Sturmian bounds for BeLiH₄¹⁰⁺ as a piece of the diamond lattice

Nuclei 1–6, of charges 4, 1, 3, 1, 1, 1, are fixed at (0,0,3), (0,2,1), (1,1,2), (1,3,0), (2,2,3) and (3,3,2), in units of 0.6/√3. An electron in ℝ³, at distances r₁, …, r₆ from them, has H = −½Δ − 4/r₁ − 1/r₂ − 3/r₃ − 1/r₄ − 1/r₅ − 1/r₆ in atomic units. We enclose its ground energy E.

Bounds are rounded outwards (lower ones down, upper ones up), and the ratios Mv/v up for E's lower bound and down for its upper one. Gaps and percentages of −E come from the printed bounds.

The point group Cs makes the sites within {2,5} and {4,6} equivalent. The table gives the distances Rᵢⱼ, the potential of the other charges Zⱼ, and ⟨H⟩ (rounded up) in each nucleus's own 1s orbital. Distances, overlaps and matrices are shown rounded, but used unrounded.
site | to 1 | to 2 | to 3 | to 4 | to 5 | to 6 | Σ Zⱼ/Rᵢⱼ | 1s energy
1 | 0 | 0.980 | 0.6 | 1.51 | 0.980 | 1.51 | 8.37 | −16.2
2 | 0.980 | 0 | 0.6 | 0.6 | 0.980 | 1.15 | 12.6 | −8.31
3 | 0.6 | 0.6 | 0 | 0.980 | 0.6 | 0.980 | 12.0 | −15.7
4 | 1.51 | 0.6 | 0.980 | 0 | 1.15 | 0.980 | 9.27 | −7.31
Site 1 gives E ≤ −16.2, and merging all 11 units of charge gives E ≥ −60.5.

In the inner product of −½Δ + k²/2, k/rᵢ = Σₙ Pᵢₙ/n, where Pᵢₙ projects on the n² Sturmians of shell n about site i (hydrogen orbitals, all with exponent k). So H ≥ −k²/2 exactly when K = Σ ZᵢPᵢₙ/n is at most k (Birman–Schwinger). Past shell N, replacing 1/n by 1/(N+1) raises K and gives a lower bound on E, while replacing it by 0 gives an upper bound. As Σₙ Pᵢₙ = 1, either leaves a finite matrix.

For N = 1, K ≤ 5.5 + ½Σ ZᵢPᵢ₁, and that sum's nonzero eigenvalues are those of Mᵢⱼ = S(Rᵢⱼ)Zⱼ, with the overlap S(R) = (1+kR)e^(−kR). For a positive v, the top one lies between the least and greatest (Mv)ᵢ/vᵢ (Collatz–Wielandt). At k = 7.6, S(0.6) = 0.058, S(0.980) = 0.0049, S(1.15) = 0.0016 and the rest are under 0.0005. Here are M, with its columns summed over equivalent sites, and a v:
M | 1 | 2,5 | 3 | 4,6 | v | Mv/v
1 | 4 | 0.010 | 0.175 | <0.001 | 1 | 4.185
2 | 0.020 | 1.005 | 0.175 | 0.060 | 1 | 1.259
3 | 0.233 | 0.116 | 3 | 0.010 | 1 | 3.359
4 | 0.001 | 0.060 | 0.015 | 1.005 | 1 | 1.080
So K ≤ 5.5 + 4.185/2 ≤ 7.6, and E ≥ −28.88.
For the upper bound, K ≥ Σ ZᵢPᵢ₁. At k = 4.5, S(0.6) = 0.249, S(0.980) = 0.066, S(1.15) = 0.035 and S(1.51) = 0.0087. Here are M, with its columns summed over equivalent sites, and a v:
M | 1 | 2,5 | 3 | 4,6 | v | Mv/v
1 | 4 | 0.132 | 0.746 | 0.017 | 6 | 4.519
2 | 0.263 | 1.066 | 0.746 | 0.284 | 1 | 5.629
3 | 0.995 | 0.497 | 3 | 0.132 | 4 | 4.616
4 | 0.035 | 0.284 | 0.197 | 1.066 | 0 | –
So K reaches 4.519 ≥ 4.5, and E ≤ −10.125.

More shells, with k tuned, give these bounds in interval arithmetic. Only functions invariant under Cs are needed, as the ground state is positive.
N | functions | tail 11/(N+1) | lower | upper | gap/(−E) | time
1 | 4 | 11/2 | −28.3 | −10.3 | 103% | 30 ms
2 | 18 | 11/3 | −21.1 | −13.3 | 44% | 10 ms
3 | 48 | 11/4 | −19.0 | −15.4 | 21% | 20 ms
4 | 100 | 11/5 | −18.3 | −16.4 | 11% | 20 ms
6 | 294 | 11/7 | −17.82 | −17.29 | 3.0% | 70 ms
8 | 648 | 11/9 | −17.72 | −17.47 | 1.4% | 0.3 s
11 | 1584 | 11/12 | −17.67 | −17.55 | 0.68% | 2.4 s
From N = 6 to 11 the gap falls like N^−2.5. The upper bound passes site 1's −16.2 by N = 4. An uncertified Ritz calculation in 321 Gaussians gives −17.62.

A cut only misprices the weight beyond it. Here, uncertified, are the N = 11 trial state's weights ⟨Pᵢₙ⟩ in percent, the Gaussians' ⟨1/rᵢ⟩ = −∂E/∂Zᵢ, and the same derivative of the N = 2 lower bound.
site | n=1 | 2 | 3 | 4 | 5 | 6 | 7 | n>7 | ⟨1/rᵢ⟩ | at N=2
1 | 56.5 | 24.3 | 13.1 | 3.6 | 1.0 | 0.4 | 0.3 | 0.8 | 3.18 | 5.41
2 | 2.9 | 16.2 | 33.8 | 25.4 | 8.3 | 4.0 | 2.3 | 7.1 | 1.33 | 1.97
3 | 41.8 | 30.4 | 16.2 | 4.9 | 2.3 | 1.1 | 0.8 | 2.5 | 2.69 | 2.66
4 | 0.1 | 1.5 | 8.2 | 21.2 | 26.3 | 16.7 | 7.9 | 18.1 | 0.820 | 1.92
So ⟨−½Δ⟩ ≈ −17.62 + 4×3.18 + 2×1.33 + 3×2.69 + 2×0.820 ≈ 7.5. Cutting only some sites from 8 shells to 2 drops the lower bound from −17.72 to −19.06 for {4,6} (7.6% of −E), −18.39 for {2,5} (3.8%), −18.08 for {3} (2.1%) and −17.89 for {1} (0.97%).

Taking one nucleus away, with the others fixed, releases its repulsion less the rise in E:
removed | N | new E | repulsion lost | net energy released
1 | 10 | [−9.935, −9.901] | [33.46, 33.47] | [25.69, 25.86]
2 | 8 | [−16.43, −16.19] | [12.64, 12.65] | [11.16, 11.53]
3 | 10 | [−11.52, −11.31] | [36.12, 36.13] | [29.76, 30.10]
4 | 8 | [−16.89, −16.69] | [9.26, 9.27] | [8.28, 8.61]
Losing nucleus 3 provably releases most among these.